2 + 4 unequal charges on the sphere S² with the Yukawa repulsion exp(−2r)/r

6 classical particles lie on the unit sphere in ℝ³: 2 of kind A with charge q = 1 and 4 of kind B with charge q = 2. A pair at chord distance r has the energy qq′ times exp(−2r)/r. Enclose the lowest total energy E₀.

Bounds are rounded outwards (lower ones down, upper ones up). Unless stated otherwise, gaps come from the printed bounds.

Write exp(−2r)/r as f(t), with t = x·y = 1 − r²/2. The zonal polynomials of S² are P₁ = t, P₂ = (3t² − 1)/2, P₃ = (5t³ − 3t)/2, P₄ = (35t⁴ − 30t² + 3)/8, … By the addition theorem, Σ_ij z_i z_j P_k(t_ij) ≥ 0 for any weights z.

First take z = q. Then any h = Σ c_k P_k ≤ f with c₁, c₂, … ≥ 0 gives E₀ ≥ [100c₀ − 18h(1)]/2, as Σq = 10 and Σq² = 18. That is the Delsarte–Yudin problem for M = 50/9 ≈ 5.556 equal particles. If their low multipoles vanished, a particle's partners would have Σ t^j = M⟨t^j⟩ − 1, with the uniform average ⟨t^j⟩, that is −1, 0.8519, −1, … The best h of degree m touches f at the nodes t of their Gauss or Radau rule, with weights w, and proves 9 Σ w f. The table uses the unrounded t and w.
m | t (w) | f(t) | lower bound
1 | −0.220 (4.56) | 0.02818 | 1.155
2 | −1 (0.85), −1/24 (3.71) | 0.009158, 0.03863 | 1.3595

A single h touches f at the same t for all pairs, whatever their charges. Instead give pairs of the kinds a and b their own h_ab = c_ab + Σ G_k[a, b] P_k ≤ f. If the matrices G_k are positive semidefinite, each multipole term T_k = ½ Σ_ij q_i q_j G_k[a_i, a_j] P_k(t_ij) is nonnegative, and E is a constant plus Σ_pairs qq′(f − h_ab) + Σ T_k. A certificate of degree 2, checked in interval arithmetic, is
h_AA = 0.065378 + 0.11479 P₁ + 0.0581 P₂
h_AB = 0.060127 + 0.08827 P₁ + 0.0373 P₂
h_BB = 0.053087 + 0.06788 P₁ + 0.02395 P₂
The G_k pass an exact positivity test, with determinants 3.5×10⁻⁷, 2.1×10⁻⁷. The constant is qq′c_ab for each pair, less ½q² Σ_k G_k[a, a] for each particle:
E₀ ≥ 1 × 0.065378 + 16 × 0.060127 + 24 × 0.053087 − 1 × 0.17289 − 8 × 0.09183 = 1.393968.

Semidefinite programs give the best certificates. The middle columns are the dual optimum's nearest shell with at least 0.05 partners, as t (partners), and are uncertified.
degree | A around A | A around B | B around B | lower bound | seconds
1 | −0.047 (1) | −0.153 (2) | −0.268 (3) | 1.167 | 0.08
2 | 0.238 (1) | 0.07 (1.49) | −0.127 (2.59) | 1.39409 | 0.1
3 | 0.257 (0.76) | 0.07 (1.56) | −0.12 (2.53) | 1.39765 | 0.2
6 | 0.249 (0.77) | 0.07 (1.55) | −0.117 (2.51) | 1.39823 | 0.3
12 | 0.249 (0.77) | 0.07 (1.55) | −0.117 (2.51) | 1.39823 | 0.5

The best of 800 numerical descents (point group C2v) has its nearest pairs in these ranges (up to four in a row).
pairs | t (partners) | energy of all such pairs
A around A | 0.15 (1) | 0.05673
A around B | 0.1 (1), 0.001 (0.5), −0.99 (0.5) | 0.61609
B around B | −0.09 (2), −0.15 (0.5), −0.96 (0.5) | 0.73043
So 1.39823 ≤ E₀ ≤ 1.40325. Relative to the upper bound, the gap is 3.1% with a single h of degree 2, and with matrices 17% at degree 1, 0.65% at 2, 0.40% at 3, 0.36% at 6 and 0.36% at 12.

From unrounded values, the last gap comes from f − h on AB pairs (32%), T₅ (28%), T₂ (15%), f − h on AA pairs (13%) and other terms, each no larger (12% in all). In the degree-12 certificate, the top eigenvectors of G₁, G₂, …, times the charges, weight a B 1.51, 1.21, 0.62 times as much as an A, against the charge ratio 2.